Blume–Emery–Griffiths model on the triangular lattice, with J₁, J₂, J₃, K₁, h and D

The infinite triangular lattice consists of the integer points (x, y), with metric R² = x² + xy + y². Each site has a spin S = 0 or ±1, and H = Σ J SᵢSⱼ + Σ K Sᵢ²Sⱼ² + Σ D Sᵢ² − Σ h Sᵢ, counting each pair once, with couplings labelled by symmetry class.

class | R² | example | pairs per site
1 | 1 | (0,0) to (1,0) | 3
2 | 3 | (0,0) to (1,1) | 3
3 | 4 | (0,0) to (2,0) | 3

Bound the ground-state energy per site, E₀, for (J₁, J₂, J₃, K₁, h, D) = (−10, 5, 2, 9, 14, 13), (3, 1, 1, 1, 4, 3), (20, 10, 6, −8, 49, 11) and (8, 6, 5, 7, 137, 12).

With spatial averages M = ⟨S⟩, Q = ⟨S²⟩, C = ⟨SᵢSⱼ⟩ and X = ⟨Sᵢ²Sⱼ²⟩, the energy per site is E = 3J₁C₁ + 3J₂C₂ + 3J₃C₃ + 3K₁X₁ − hM + DQ. An inequality that holds in every state of a small cluster can be averaged over all the cluster's symmetry images. That makes it a linear constraint on these moments in any configuration, periodic or not. Below, a, b, c, … are the values on a cluster's sites, in order, and brackets give the classes of their pairs. Each step adds a constraint that the last optimum violates, and minimizes E again. The steps were picked from a wider search, with the final certificate known.

For (−10, 5, 2, 9, 14, 13), E = −14M + 13Q − 30C₁ + 15C₂ + 6C₃ + 27X₁. Term by term, E ≥ −65 at the moments (M, Q, C₁, C₂, C₃, X₁) = (1, 0, 1, −1, −1, 0).
On the site a (0,0), the integer N = a has ⟨N⟩ = M and ⟨N²⟩ = Q, so N(N−1) ≥ 0 gives L₁ = −M + Q ≥ 0. It was −1 at the last optimum; now linear programming gives E ≥ −52 at (1, 1, 1, −1, −1, 0).
On (0,0), (1,1) [in class 2], (a+b)(a+b−1) ≥ 0 gives L₂ = −M + Q + C₂ ≥ 0. It was −1; now E ≥ −38 at (0, 1, 1, −1, −1, 0).
On (0,0), (1,0) [in class 1], −ab + a²b² ≥ 0 in all 3² states, so L₃ = −C₁ + X₁ ≥ 0. It was −1; now E ≥ −11 at (0, 1, 1, −1, −1, 1).
On the equilateral triangle a (2,0), b (0,1), c (1,2) [all pairs in class 2], (a+b+c)(a+b+c−1) ≥ 0 gives L₄ = −M + Q + 2C₂ ≥ 0. It was −1; now E ≥ −10 at (1, 1, 1, 0, −1, 1).
On (0,0), (2,0) [in class 3], (a+b)(a+b−1) ≥ 0 gives L₅ = −M + Q + C₃ ≥ 0. It was −1; now E ≥ −4 at (1, 1, 1, 0, 0, 1).
On the centred triangle a (1,−1), b (−1,0), c (0,0), d (0,1) [ac, bc, cd in class 1; ab, ad, bd in 2], N = a+b−c+d has ⟨N⟩ = 2M and ⟨N²⟩ = 4Q − 6C₁ + 6C₂, so N(N−1) ≥ 0 gives L₆ = −M + 2Q − 3C₁ + 3C₂ ≥ 0. It was −2; now E ≥ −2 at (1, 1, 1/3, 0, 0, 1/3).
On the sites of L₃, −a² − b² + a²b² ≥ −1 in all 3² states, so L₇ = 1 − 2Q + X₁ ≥ 0. It was −2/3; now E ≥ −6/5 at (3/5, 3/5, 1/5, 0, 0, 1/5).
On the regular hexagon a (1,0), b (2,0), c (0,1), d (2,1), e (0,2), f (1,2) [ab, ac, bd, ce, df, ef in 1; ad, ae, bc, bf, cf, de in 2; af, be, cd in 3], N = a+b+c+d+e+f has ⟨N⟩ = 6M and ⟨N²⟩ = 6Q + 12C₁ + 12C₂ + 6C₃, so (N−1)(N−2) ≥ 0 gives L₈ = 1 − 9M + 3Q + 6C₁ + 6C₂ + 3C₃ ≥ 0. It was −7/5; now E ≥ −1/2 at (1/4, 1/4, 1/12, 0, 0, 1/12).
The certificate is E + 1/2 = 27L₃ + 3L₄ + (9/2)L₅ + 2L₆ + (1/2)L₈, in which no term is negative. From above, a search of periodic cells suggests S = +1 at (0,0), (1,2), (1,3); otherwise S = 0, with periods (2,2), (−2,4) (12-site 2√3×2√3 cell). Per cell SᵢSⱼ sums to 3 over 36, 0 over 36 and 0 over 36 pairs, which matches the optimum, so E₀ = −1/2.
Relative to the ordering energy (a uniformly random configuration’s energy minus this one’s), 62/3 + 1/2 = 127/6, the gap went 305%, 243%, 177%, 50%, 45%, 17%, 7.1%, 3.3%, 0, and dropping one constraint reopens it to 83% (L₃), 1.2% (L₄), 17% (L₅), 17% (L₆) or 3.3% (L₈). For general couplings the multipliers are (h + D − 3J₂ − 6J₃)/2 on L₁, 3K₁ on L₃, (6J₁ + 3J₂ + 6K₁ − 3h + 3D)/2 on L₄, (3J₁ + 12J₃ + 3K₁ − 3h + 3D)/4 on L₅, (h − 3J₁ − 3K₁ − D)/2 on L₆ and (h − J₁ − K₁ − D)/4 on L₈. Varying h alone, the proof holds for 14 ≤ h ≤ 16.

For (3, 1, 1, 1, 4, 3), E = −4M + 3Q + 9C₁ + 3C₂ + 3C₃ + 3X₁. With L₁ to L₈, E ≥ −17/2 at (−1, 0, −1, −1/6, −1, 0).
On the sites of L₃, ab + a²b² ≥ 0 in all 3² states, so L₉ = C₁ + X₁ ≥ 0. It was −1; now E ≥ −11/2 at (−1, 0, −1, −1/6, −1, 1).
On a (0,0), b (1,0), c (2,0), d (0,1), e (0,2) [ab, ad, bc, bd, de in 1; be, cd in 2; ac, ae, ce in 3], N = a+b+c+d+e has ⟨N⟩ = 5M and ⟨N²⟩ = 5Q + 10C₁ + 4C₂ + 6C₃, so N(N−1) ≥ 0 gives L₁₀ = −5M + 5Q + 10C₁ + 4C₂ + 6C₃ ≥ 0. It was −35/3; now E ≥ −2/3 at (2/3, 2/3, −1, 1, 1, 1).
On the centred hexagon a (1,0), b (2,0), c (0,1), d (1,1), e (2,1), f (0,2), g (1,2) [ab, ac, ad, bd, be, cd, cf, de, df, dg, eg, fg in 1; ae, af, bc, bg, cg, ef in 2; ag, bf, ce in 3], N = a+b+c+2d+e+f+g has ⟨N⟩ = 8M and ⟨N²⟩ = 10Q + 36C₁ + 12C₂ + 6C₃, so (N−1)(N−2) ≥ 0 gives L₁₁ = 1 − 12M + 5Q + 18C₁ + 6C₂ + 3C₃ ≥ 0. It was −38/3; now E ≥ −4/27 at (4/27, 2/9, 0, −1/27, −1/27, 0).
On a (1,−1), b (0,0), c (2,0), d (0,1), e (1,1) [ab, bd, ce, de in 1; ac, ad, be, cd in 2; ae, bc in 3], N = a+b+c+d+e has ⟨N⟩ = 5M and ⟨N²⟩ = 5Q + 8C₁ + 8C₂ + 4C₃, so N(N−1) ≥ 0 gives L₁₂ = −5M + 5Q + 8C₁ + 8C₂ + 4C₃ ≥ 0. It was −2/27; now E ≥ −1/7 at (1/7, 1/7, 0, 0, 0, 0).
The certificate is E + 1/7 = (10/21)L₃ + (1/42)L₄ + (53/21)L₉ + (8/21)L₁₀ + (1/7)L₁₁ + (1/14)L₁₂. Take S = +1 where 2x − y ≡ 0 mod 7; otherwise S = 0 (7-site √7×√7 cell). Per cell SᵢSⱼ sums to 0 over 21, 0 over 21 and 0 over 21 pairs, which matches the optimum, so E₀ = −1/7.
Relative to the ordering energy, 10/3 + 1/7 = 73/21, the gap went 240%, 154%, 15%, 0.15%, 0, and dropping one constraint reopens it to 52% (L₉), 44% (L₁₀), 15% (L₁₁) or 0.15% (L₁₂). Dropping just L₃ or L₄ costs nothing. The simpler choice of S = 0 everywhere has moments (0, 0, 0, 0, 0, 0), so the certificate's nonzero term is L₁₁ = 1, and it lies (1/7)·1 = 1/7 above the lower bound.

For (20, 10, 6, −8, 49, 11), E = −49M + 11Q + 60C₁ + 30C₂ + 18C₃ − 24X₁. With L₁ to L₁₂, E ≥ −6539/168 at (1/21, 1, −13/84, −29/112, −61/168, 1).
On a (0,0), b (1,0), c (2,0), d (0,1), e (1,1), f (0,2), add these lines, whose means follow the arrows:
  −2(a + b + c + d + e + f) → −12M
  2(a² + b² + c² + d² + e² + f²) → 12Q
  2(ab + ad + bc + bd + be + ce + de + df + ef) → 18C₁
  2(ae + bf + cd) → 6C₂
  2(ac + af + cf) → 6C₃
  −(a²b² + a²d² + b²c² + c²e² + d²f² + e²f²) → −6X₁
Over 3⁶ states the least sum is 0, so L₁₃ = −2M + 2Q + 3C₁ + C₂ + C₃ − X₁ ≥ 0. It was −61/336; now E ≥ −227/6 at (1/21, 1, −13/84, −37/84, 0, 1).
On the regular hexagon a (1,0), b (2,0), c (0,1), d (2,1), e (0,2), f (1,2), add:
  −2(a + b + c + d + e + f) → −12M
  2(a² + b² + c² + d² + e² + f²) → 12Q
  2(ab + ac + bd + ce + df + ef) → 12C₁
  2(ad + ae + bc + bf + cf + de) → 12C₂
  2(af + be + cd) → 6C₃
  −(a²b² + a²c² + b²d² + c²e² + d²f² + e²f²) → −6X₁
Over 3⁶ states the least sum is 0, so L₁₄ = −2M + 2Q + 2C₁ + 2C₂ + C₃ − X₁ ≥ 0. It was −2/7; now E ≥ −221/6 at (1/3, 1, −1/12, −1/12, 0, 1).
On the sites of L₁₁, N = a+b+c+d+e+f+g has ⟨N⟩ = 7M and ⟨N²⟩ = 7Q + 24C₁ + 12C₂ + 6C₃, so (N−1)(N−2) ≥ 0 gives L₁₅ = 2 − 21M + 7Q + 24C₁ + 12C₂ + 6C₃ ≥ 0. It was −1; now E ≥ −71/2 at (0, 1, −1/4, −1/4, 0, 1).
On the sites of L₁₁, N = a+b+c+d+e+f+g has ⟨N⟩ = 7M and ⟨N²⟩ = 7Q + 24C₁ + 12C₂ + 6C₃, so N(N−1) ≥ 0 gives L₁₆ = −7M + 7Q + 24C₁ + 12C₂ + 6C₃ ≥ 0. It was −2; now E ≥ −248/7 at (1/7, 1, −1/7, −1/7, −1/7, 1).
The certificate is E + 248/7 = 6L₁₃ + 3L₁₄ + (41/28)L₁₅ + (1/28)L₁₆ + (35/2)(1 − Q) + 15(1 − X₁). Take S = −1 where 2x − y ≡ 0, 1, 5 mod 7; otherwise S = +1 (7-site √7×√7 cell). Per cell SᵢSⱼ sums to −3 over 21, −3 over 21 and −3 over 21 pairs, which matches the optimum, so E₀ = −248/7.
Relative to the ordering energy, −10/3 + 248/7 = 674/21, the gap went 11%, 7.5%, 4.4%, 0.22%, 0, and dropping one constraint reopens it to 3.3% (L₁₃), 1.8% (L₁₄), 4.4% (L₁₅) or 0.22% (L₁₆). The simpler choice of S = −1 where x − y ≡ 0, 1 mod 5; otherwise S = +1 (5-site cell) has moments (1/5, 1, −1/15, −1/15, −1/3, 1), so the certificate's nonzero terms are L₁₅ = 2/5 and L₁₆ = 6/5, and it lies (41/28)·(2/5) + (1/28)·(6/5) = 22/35 above the lower bound.

For (8, 6, 5, 7, 137, 12), E = −137M + 12Q + 24C₁ + 18C₂ + 15C₃ + 21X₁. With L₁ to L₁₆, E ≥ −88 at (1, 1, 1/6, 2/3, 0, 1).
On the sites of L₃, −a − b + a² + b² + ab − a²b² ≥ 0 in all 3² states, so L₁₇ = −2M + 2Q + C₁ − X₁ ≥ 0. It was −5/6; now E ≥ −68 at (1, 1, 1, 2/3, 0, 1).
On the sites of L₈, N = a+b+c+d+e+f has ⟨N⟩ = 6M and ⟨N²⟩ = 6Q + 12C₁ + 12C₂ + 6C₃, so (N−4)(N−5) ≥ 0 gives L₁₈ = 10 − 27M + 3Q + 6C₁ + 6C₂ + 3C₃ ≥ 0. It was −4; now E ≥ −1638/29 at (15/29, 15/29, 1/29, 32/87, 0, 1/29).
On the sites of L₁₃, add:
  −(b + d + e) − 3(a + c + f) → −12M
  −(a² + c² + f²) − 3(b² + d² + e²) → −12Q
  ae + bf + cd → 3C₂
  ac + af + cf → 3C₃
  a²b² + a²d² + b²c² + b²d² + b²e² + c²e² + d²e² + d²f² + e²f² → 9X₁
Over 3⁶ states the least sum is −10, so L₁₉ = 10 − 12M − 12Q + 3C₂ + 3C₃ + 9X₁ ≥ 0. It was −1; now E ≥ −1522/29 at (15/29, 15/29, 1/29, 1/29, 2/3, 1/29).
On a (1,−1), b (0,0), c (1,0), d (2,0), e (0,1), f (1,1) [ab, ac, bc, be, cd, ce, cf, df, ef in 1; ad, ae, bf, de in 2; af, bd in 3], N = a+b+c+d+e+f has ⟨N⟩ = 6M and ⟨N²⟩ = 6Q + 18C₁ + 8C₂ + 4C₃, so (N−4)(N−5) ≥ 0 gives L₂₀ = 10 − 27M + 3Q + 9C₁ + 4C₂ + 2C₃ ≥ 0. It was −55/87; now E ≥ −313/6 at (5/6, 5/6, 2/3, 2/3, 2/3, 2/3).
On the sites of L₁₁, N = a+b+c+d+e+f+g has ⟨N⟩ = 7M and ⟨N²⟩ = 7Q + 24C₁ + 12C₂ + 6C₃, so (N−5)(N−6) ≥ 0 gives L₂₁ = 30 − 77M + 7Q + 24C₁ + 12C₂ + 6C₃ ≥ 0. It was −1/3; now E ≥ −365/7 at (5/7, 5/7, 10/21, 10/21, 10/21, 10/21).
The certificate is E + 365/7 = (53/2)L₁ + 15L₁₇ + (4/7)L₁₈ + 4L₁₉ + (3/7)L₂₀ + (1/14)L₂₁. Take S = 0 where 2x − y ≡ 0, 1 mod 7; otherwise S = +1 (7-site √7×√7 cell). Per cell SᵢSⱼ sums to 10 over 21, 10 over 21 and 10 over 21 pairs, which matches the optimum, so E₀ = −365/7.
Relative to the ordering energy, 52/3 + 365/7 = 1459/21, the gap went 52%, 23%, 6.2%, 0.49%, 0.034%, 0, and dropping one constraint reopens it to 2.0% (L₁₇), 0.51% (L₁₈), 5.0% (L₁₉), 0.15% (L₂₀) or 0.034% (L₂₁). Dropping just L₁ costs nothing. As X₁ = 10/21 + L₁ − L₁₇ + (2/21)L₁₈ + (11/7)L₂₀ − (4/7)L₂₁, any configuration within ε of E₀ has 10/21 − 8ε ≤ X₁ ≤ 10/21 + (11/3)ε.

The searches whose results were kept took 0.6 s.